A renormalized lower bound for the spin-1 Ising chain with single-ion anisotropy and a field along z

Each site n ∈ ℤ has a spin Sₙ of length 1 (ħ = 1), and

H = Σₙ [−SˣₙSˣₙ₊₁ − 0.25 (Sᶻₙ)² − 1.5 Sᶻₙ].

Bound the ground-state energy per site, e, by consistent marginals that a matrix-product tensor compresses.

Bounds are rounded outwards (lower ones down, upper ones up). Gaps come from the printed numbers.

Take the matrix-product state with A(+) = [[12, 0], [0, 4]], A(0) = [[0, 5], [5, 0]] and A(−) = [[1, 0], [0, 2]]. On the entries 11, 12, 22 of a symmetric M, its transfer map M → ΣAMAᵀ is [[145, 0, 25], [0, 75, 0], [25, 0, 20]], with leading eigenvalue (165 + 25√29)/2 ≈ 149.81. Contracting with the fixed point [[0.839, 0], [0, 0.161]] (shown rounded) on both sides gives ⟨SˣₙSˣₙ₊₁⟩ = 0.2152, ⟨(Sᶻₙ)²⟩ = 0.9380 and ⟨Sᶻₙ⟩ = 0.9232, so e ≤ −1.8345. Bond dimension χ = 16 gives e ≤ −1.837401. The best product state found has −1.768164, which puts the correlation energy at about 0.069237. Gaps to −1.837401, in brackets below, are fractions of that.

Minimizing the energy over density matrices of a window whose left and right marginals agree gives e ≥ −1.914 on 2 sites (111%), −1.863 on 3 (37%), −1.848 on 4 (15%) and −1.8425 on 5 (7.4%), the last in 2 s.

Beyond four sites, keep only ω = (1⊗W⊗1)ρ(1⊗W⊗1)ᵀ, of side 9χ², where W sends the inner spins to the product of their matrices: ++ → [[144, 0], [0, 16]], +0 → [[0, 60], [20, 0]], +− → [[12, 0], [0, 8]], 0+ → [[0, 20], [60, 0]], 00 → [[25, 0], [0, 25]], 0− → [[0, 10], [5, 0]], −+ → [[12, 0], [0, 8]], −0 → [[0, 5], [10, 0]], −− → [[1, 0], [0, 4]], and so on. If R and L multiply in one more spin's matrix on the right and on the left, the next length's ω′ ⪰ 0 has tr_right ω′ = (1⊗R)ω(1⊗R)ᵀ and tr_left ω′ = (L⊗1)ω(L⊗1)ᵀ. The state is also averaged over the rotation by π about z, which the four-site ρ must respect. The true state meets all these conditions whatever the tensor, so each entry below is a lower bound on e. A column ends when it stalls, closes the gap or grows costly.

sites | side of ρ | the tensor above | a χ = 3 tensor with energy −1.83728
6 | 729 | −1.8400 (3.8%), 0.2 s | −1.8400 (3.8%), 1 s
8 | 6561 | −1.83819 (1.1%), 0.4 s | −1.83818 (1.1%), 4 s
12 | 3¹² | −1.83756 (0.23%), 0.6 s | −1.83754 (0.20%), 11 s
16 | 3¹⁶ | −1.83751 (0.16%), 0.8 s | −1.837479 (0.11%), 16 s
24 | 3²⁴ | −1.837498 (0.14%), 2 s | −1.837474 (0.11%), 30 s
32 | 3³² | −1.837498 (0.14%), 2 s | not run

Compression leaves a gap of 0.000073 at best in this table, 70 times smaller than the 0.005099 of five full sites. A random χ = 2 tensor gives −1.8403 (4.2%) on 12 sites. Altogether −1.837474 ≤ e ≤ −1.837401. The lower bound comes from the table's entry for 24 sites and χ = 3, and the upper from the state with χ = 16, by separate certificates that are not printed.

uncertified mean | optimum on 24 sites, χ = 3 | a trial state of large χ
SˣₙSˣₙ₊₁ | 0.2178 | 0.2171
(Sᶻₙ)² | 0.9341 | 0.9344
Sᶻₙ | 0.9241 | 0.9245